Delsarte–Yudin bounds for 56 axes on ℝP² with the Yukawa repulsion exp(−12r)/r

N = 56 undirected axes in ℝ³ act as classical particles. Two at an angle θ have the distance r = sin θ. The energy E sums exp(−12r)/r over all 1540 pairs, and E₀ is its minimum.

Bounds are rounded outwards (lower ones down, upper ones up). Gaps come from the printed bounds, and shares of the gap are rounded so that they add up.

Write exp(−12r)/r as f(t), with t = cos²θ. The zonal polynomials of ℝP² are P₁ = (3t − 1)/2, P₂ = (35t² − 30t + 3)/8, P₃ = (231t³ − 315t² + 105t − 5)/16, P₄ = (6435t⁴ − 12012t³ + 6930t² − 1260t + 35)/128, P₅ = (46189t⁵ − 109395t⁴ + 90090t³ − 30030t² + 3465t − 63)/256, P₆ = (676039t⁶ − 1939938t⁵ + 2078505t⁴ − 1021020t³ + 225225t² − 18018t + 231)/1024, … By the addition theorem, each structure factor S_k = 1 + (1/28) Σ_pairs P_k(t) is a sum of squares. For h = Σ c_k P_k,
E = 1568 c₀ − 28 h(1) + Σ_pairs (f − h) + 28 Σ_(k≥1) c_k S_k,
so E₀ ≥ 1568 c₀ − 28 h(1) if h ≤ f and c₁, c₂, … ≥ 0.

Where should h touch f? The uniform moments are ⟨t^j⟩ = 1/3, 1/5, 1/7, 1/9, 1/11, 1/13, 1/15, 1/17, 1/19, … If S₁ to S_m vanished, a particle's 55 partners would have Σ t^j = 56⟨t^j⟩ − 1 = 53/3, 51/5, 7, 47/9, 45/11, 43/13, 41/15, 39/17, 37/19, … up to j = m. Rule m, the Gauss or Radau quadrature for these sums, puts w partners at each root t of a polynomial. As f's derivatives are nonnegative, its Hermite interpolant there is an h ≤ f. Each has c_k ≥ 0, and proves E₀ ≥ 28 Σ w f. The last column is the rule's own 1 + Σ w P_(m+1)(t), which no real configuration can make negative. All entries are calculated from the unrounded t and w.
m | polynomial | t (w) | f(t) | lower bound | S_(m+1)
1 | 165t − 53 | 0.321 (55) | 6.172×10⁻⁵ | 0.09 | −20
2 | t(265t − 153) | 0 (24.4), 0.577 (30.6) | 6.144×10⁻⁶, 0.0006294 | 0.54 | −16
3 | 875t² − 720t + 69 | 0.111 (35.75), 0.712 (19.25) | 1.291×10⁻⁵, 0.002980 | 1.61 | −13
4 | t(207t² − 220t + 45) | 0 (15.55), 0.276 (26.19), 0.786 (13.26) | 6.144×10⁻⁶, 4.338×10⁻⁵, 0.008438 | 3.16 | −11
5 | 1353t³ − 1755t² + 555t − 25 | 0.054 (25.48), 0.414 (19.71), 0.829 (9.81) | 8.764×10⁻⁶, 0.0001337, 0.01704 | 4.76 | −9.3
6 | t(2145t³ − 3267t² + 1395t − 145) | 0 (11.3), 0.154 (20.67), 0.515 (15.27), 0.855 (7.75) | 6.144×10⁻⁶, 1.745×10⁻⁵, 0.0003361, 0.02707 | 6.03 | −7.3
7 | 6435t⁴ − 11154t³ + 5940t² − 990t + 25 | 0.031 (19.35), 0.251 (16.83), 0.583 (12.24), 0.869 (6.57) | 7.505×10⁻⁶, 3.578×10⁻⁵, 0.0006666, 0.03561 | 6.805 | −4.7
8 | t(60775t⁴ − 115830t³ + 72072t² − 16170t + 945) | 0 (8.48), 0.089 (16.17), 0.323 (13.9), 0.620 (10.41), 0.874 (6.05) | 6.144×10⁻⁶, 1.110×10⁻⁵, 6.271×10⁻⁵, 0.0009892, 0.04008 | 7.109 | −0.57
9 | 508079t⁵ − 984555t⁴ + 630630t³ − 150150t² + 10395t − 63 | 0.007 (10.6), 0.103 (14.73), 0.331 (13.41), 0.622 (10.24), 0.875 (6.02) | 6.418×10⁻⁶, 1.222×10⁻⁵, 6.703×10⁻⁵, 0.001019, 0.04033 | 7.124 | 9.8
At m = 10, the rule has a root outside (0, 1). Rule 9 has S₁₁ = 0.34, S₁₂ = −4.3, S₁₃ = 3.3, S₁₄ = −2.0, S₁₅ = 2.6.

For an explicit h of degree 5, round the nodes to 0.1, 0.1, 0.4, 0.4, 0.8, 0.8 (doubled where h is tangent). Calculated unrounded and shown to 5 decimals, f's divided differences are
order 0: 0.00001, 0.00001, 0.00012, 0.00012, 0.01044, 0.01044
order 1: 0.00008, 0.00036, 0.00102, 0.02581, 0.16621
order 2: 0.00091, 0.00221, 0.06198, 0.351
order 3: 0.00433, 0.08539, 0.72255
order 4: 0.11581, 0.91023
order 5: 1.13488
h = 0.00001 + 0.00008(t − 0.1) + 0.00091(t − 0.1)² + 0.00433(t − 0.1)²(t − 0.4) + 0.11581(t − 0.1)²(t − 0.4)² + 1.13488(t − 0.1)²(t − 0.4)²(t − 0.8)
= −0.00127 + 0.03379t − 0.30847t² + 1.17092t³ − 1.92697t⁴ + 1.13488t⁵
= 0.00464 + 0.02208 P₁ + 0.02858 P₂ + 0.02616 P₃ + 0.01514 P₄ + 0.00629 P₅.
Here f − h = (t − 0.1)²(t − 0.4)²(t − 0.8)² f⁽⁶⁾(ξ)/720 ≥ 0, h(1) = 0.1029 and E₀ ≥ 4.3.

Rule 9 violates S₁₂ ≥ 0. Linear programs go further, with h ≤ f proved in interval arithmetic.
degree | k > 9 held at S_k ≈ 0 | nearest shells t (w) with w ≥ 0.01, uncertified | lower bound | next S_k ≤ −0.002 (k ≤ 28) | seconds
12 | 11, 12 | 0.352 (11.47), 0.626 (9.94), 0.875 (5.98) | 7.142 | S₁₃ = −4.1 | 0.07
13 | 11, 12, 13 | 0.422 (5.52), 0.634 (9.27), 0.876 (5.93) | 7.164 | S₁₄ = −3.7 | 0.06
14 | 11, 12, 13, 14 | 0.508 (4.1), 0.646 (7.89), 0.876 (5.87) | 7.184 | S₁₅ = −2.8 | 0.07
15 | 11, 12, 13, 14, 15 | 0.557 (5.19), 0.66 (6.01), 0.876 (5.82) | 7.196 | S₁₆ = −1.2 | 0.07
28 | 11, 12, 13, 14, 15, 16, 19, 22, 23, 24, 25, 28 | 0.573 (5.79), 0.668 (5.07), 0.877 (5.81) | 7.199 | – | 0.2

The best of 1000 numerical descents has, numerically, the point group C2h and 31 kinds of site, with t from 0 to 0.899. Its verified energy gives 7.199 ≤ E₀ ≤ 7.393. Relative to the upper bound, the gap is 99% at degree 1, 93% at 2, 78% at 3, 57% at 4, 36% at 5, 18% at 6, 8.0% at 7, 3.8% at 8, 3.6% at 9, 3.4% at 12, 3.1% at 13, 2.8% at 14, 2.7% at 15 and 2.6% at 28.

Of the remaining gap of 0.194, Σ (f − h) supplies 48.7% (all shares are uncertified, and from unrounded values). Here the trial's pairs are assigned to the relaxed optimum's nearest shell in t, for the first 7 of 11:
r | partners, relaxed | partners, trial | share of gap
0.351 | 5.81 | 5.82 | 44.7%
0.577 | 5.07 | 4.96 | 3.8%
0.653 | 5.79 | 5.86 | 0.2%
0.774 | 0.89 | 2.25 | under 0.1%
0.810 | 8.67 | 6.86 | under 0.1%
0.871 | 4.80 | 5.43 | under 0.1%
0.928 | 2.81 | 3.5 | under 0.1%
The S_k supply 51.3%, with 18.0% from those that the next table leaves out. Forbidding P_k at degree 28 adds the last column to the relative gap. A 0 means zero within the solvers' tolerance.
k | c_k | relaxed S_k | trial S_k | share of gap | loss
1 | 0.0518 | 0 | 0.00072 | 0.5% | 97%
2 | 0.0753 | 0 | 0.0015 | 1.7% | 95%
6 | 0.0274 | 0 | 0.015 | 6.1% | 27%
7 | 0.0123 | 0 | 0.031 | 5.5% | 13%
8 | 0.00338 | 0 | 0.073 | 3.6% | 4.6%
9 | 0 | 1.3 | 2.0 | 0% | 0
10 | 0 | 7.1 | 5.3 | 0% | 0
11 | 0.00111 | 0 | 0.53 | 8.4% | 0.63%
12 | 0.00183 | 0 | 0.28 | 7.5% | 0.56%

No slack term can exceed the gap, so a ground state has every r ≥ 0.21 (by interval bounds on the last f − h; the trial's least is 0.317) and S₁ ≤ 0.194/(28c₁) ≤ 0.14.